A correlation in the four-state Potts antiferromagnet on the prismatic pentagonal lattice

The infinite prismatic pentagonal lattice has sites A, B and C in each cell (x,y). The bonds are A–B, A–B(−1,0), A–C(0,−1), B–C, C–C(1,0) and their translates, where a bare letter means cell 0. Each site has one of the colours a, b, c, d, and δᵢⱼ is 1 for equal colours and 0 otherwise. The Boltzmann weight has a factor (1/4)^δᵢⱼ for each bond. Bound ⟨δᵢⱼ⟩ on sites C and C(1,0), averaged over the lattice's symmetries, in any periodic Gibbs state.

Bounds are rounded outwards (lower ones down, upper ones up), and the gaps between them come from the printed numbers.

Averaging over lattice symmetries and permuting the colours keeps a state Gibbs. In a Gibbs state any finite set of free sites has Boltzmann probabilities given its boundary (the Dobrushin–Lanford–Ruelle equations), but the boundary's distribution is unknown. So any quantity's average lies between its least and greatest conditional mean, and terms that average to zero by symmetry may be added to it first. The tables give these conditional means, with one boundary state for each distinct row of means, and in each ⟨X⟩ is the wanted average.

Let site 0 = C be free, with the boundary 1 = A(0,1), 2 = B, 3 = C(1,0), 4 = C(−1,0). Take X = (δ₀₃ + δ₀₄)/2.
boundary | odds a:b:c:d | X
aaaa | 1:256:256:256 | 1/769
aaab | 1:16:64:64 | 17/290
aabb | 1:1:16:16 | 1/34
aabc | 1:4:4:16 | 4/25
abaa | 1:16:64:64 | 1/145
abac | 1:4:4:16 | 1/10
abcc | 4:4:1:16 | 1/25
abcd | 1:1:1:1 | 1/4
X is least at aaaa, so ⟨X⟩ ≥ 1/769. X is greatest at abcd, so ⟨X⟩ ≤ 1/4.

Let sites 0 = C(0,−1) and 1 = A be free, with the boundary 2 = B(0,−1), 3 = C(1,−1), 4 = C(−1,−1), 5 = B, 6 = B(−1,0). Take X = (δ₀₃ + δ₀₄)/2, Y = δ₀₁ and V = δ₀₂. By symmetry ⟨Y⟩ = ⟨V⟩.
boundary | X | Y | V | X + (1/6)(Y − V) | X + (3/4)(Y − V)
aaaaa | 0.007 | 0.107 | 0.007 | 0.024 | 0.082
aaaab | 37/5989 | 0.096 | 37/5989 | 0.021 | 0.074
aaabb | 37/7861 | 76/1123 | 37/7861 | 0.015 | 0.052
aaabc | 7/1639 | 97/1639 | 7/1639 | 2/149 | 0.045
aabaa | 0.0711 | 0.1045 | 0.0350 | 0.083 | 0.123
aabab | 185/2162 | 133/1081 | 37/1081 | 0.100 | 7/46
aabac | 0.063 | 97/1189 | 37/1189 | 0.071 | 0.101
aabbb | 0.0813 | 19/202 | 37/1414 | 0.093 | 0.132
aabbc | 11/152 | 11/152 | 7/304 | 0.081 | 0.109
aabcc | 0.0597 | 88/1549 | 37/1549 | 0.065 | 0.084
aabcd | 35/662 | 13/331 | 7/331 | 0.056 | 0.066
abbaa | 37/1414 | 19/202 | 0.1365 | 0.019 | −0.006
abbab | 37/1081 | 0.123 | 0.137 | 0.032 | 0.024
abbac | 7/304 | 11/152 | 37/304 | 0.015 | −0.014
abbbb | 0.0350 | 0.1045 | 0.1072 | 0.035 | 0.033
abbbc | 37/1189 | 97/1189 | 0.094 | 0.029 | 0.022
abbcc | 37/1549 | 88/1549 | 0.0955 | 0.017 | −0.005
abbcd | 7/331 | 13/331 | 28/331 | 0.014 | −0.013
abcaa | 0.137 | 97/1081 | 0.179 | 0.122 | 0.070
abcab | 65/428 | 11/107 | 37/214 | 0.140 | 0.099
abcad | 28/241 | 13/241 | 37/241 | 0.100 | 0.041
abcbb | 0.1577 | 97/1081 | 0.1369 | 0.150 | 0.122
abcbc | 37/214 | 11/107 | 14/107 | 0.168 | 0.152
abcbd | 65/482 | 13/241 | 28/241 | 0.124 | 0.088
abcdd | 37/304 | 13/304 | 37/304 | 0.109 | 0.063
X + (1/6)(Y − V) is least at aaabc, so ⟨X⟩ ≥ 2/149. X + (3/4)(Y − V) is greatest at aabab, so ⟨X⟩ ≤ 7/46.

Using every such identity gives a linear program for the boundary states' probabilities. Each row below adds one set of free sites, which replaces any that it contains. Gaps are relative to |⟨δᵢⱼ⟩ − 1/4|, the distance from random states, which is 0.172 at the Monte Carlo estimate ⟨δᵢⱼ⟩ ≈ 0.078.
region added | unknowns | ⟨δᵢⱼ⟩ ≥ | ⟨δᵢⱼ⟩ ≤ | gap | time
each single site | 13 | 0.001 | 0.205 | 119% | 0.01 s
B(−1,0), A | 20 | 0.011 | 0.189 | 103% | 0.01 s
C(0,−1), A | 42 | 0.016 | 0.149 | 77% | 0.02 s
C, C(1,0) | 109 | 0.047 | 0.134 | 51% | 0.03 s
A, B, A(1,0) | 129 | 0.051 | 0.111 | 35% | 0.05 s
B(0,−1), C(0,−1), A | 165 | 0.054 | 0.109 | 32% | 0.09 s
B(−1,0), A, B, A(1,0) | 241 | 0.058 | 0.100 | 24% | 0.4 s

In row 6, the range is [0.032, 0.137] from one region and its own symmetries alone, the same with identities between single sites and [0.052, 0.115] with those between pairs. Using translations as the only lattice symmetry gives [0.054, 0.110]. The largest shifts, in total variation, that each neighbour alone can cause in a site's distribution sum to as much as 4×12/25 = 1.92, so Dobrushin's criterion does not apply. With the weight (1/4)^(δᵢⱼ) changed to w^(δᵢⱼ), row 6 gives [0.016, 0.060] at w = 1/10, [0.032, 0.085] at w = 1/6, [0.098, 0.144] at w = 2/5 and [0.156, 0.181] at w = 3/5.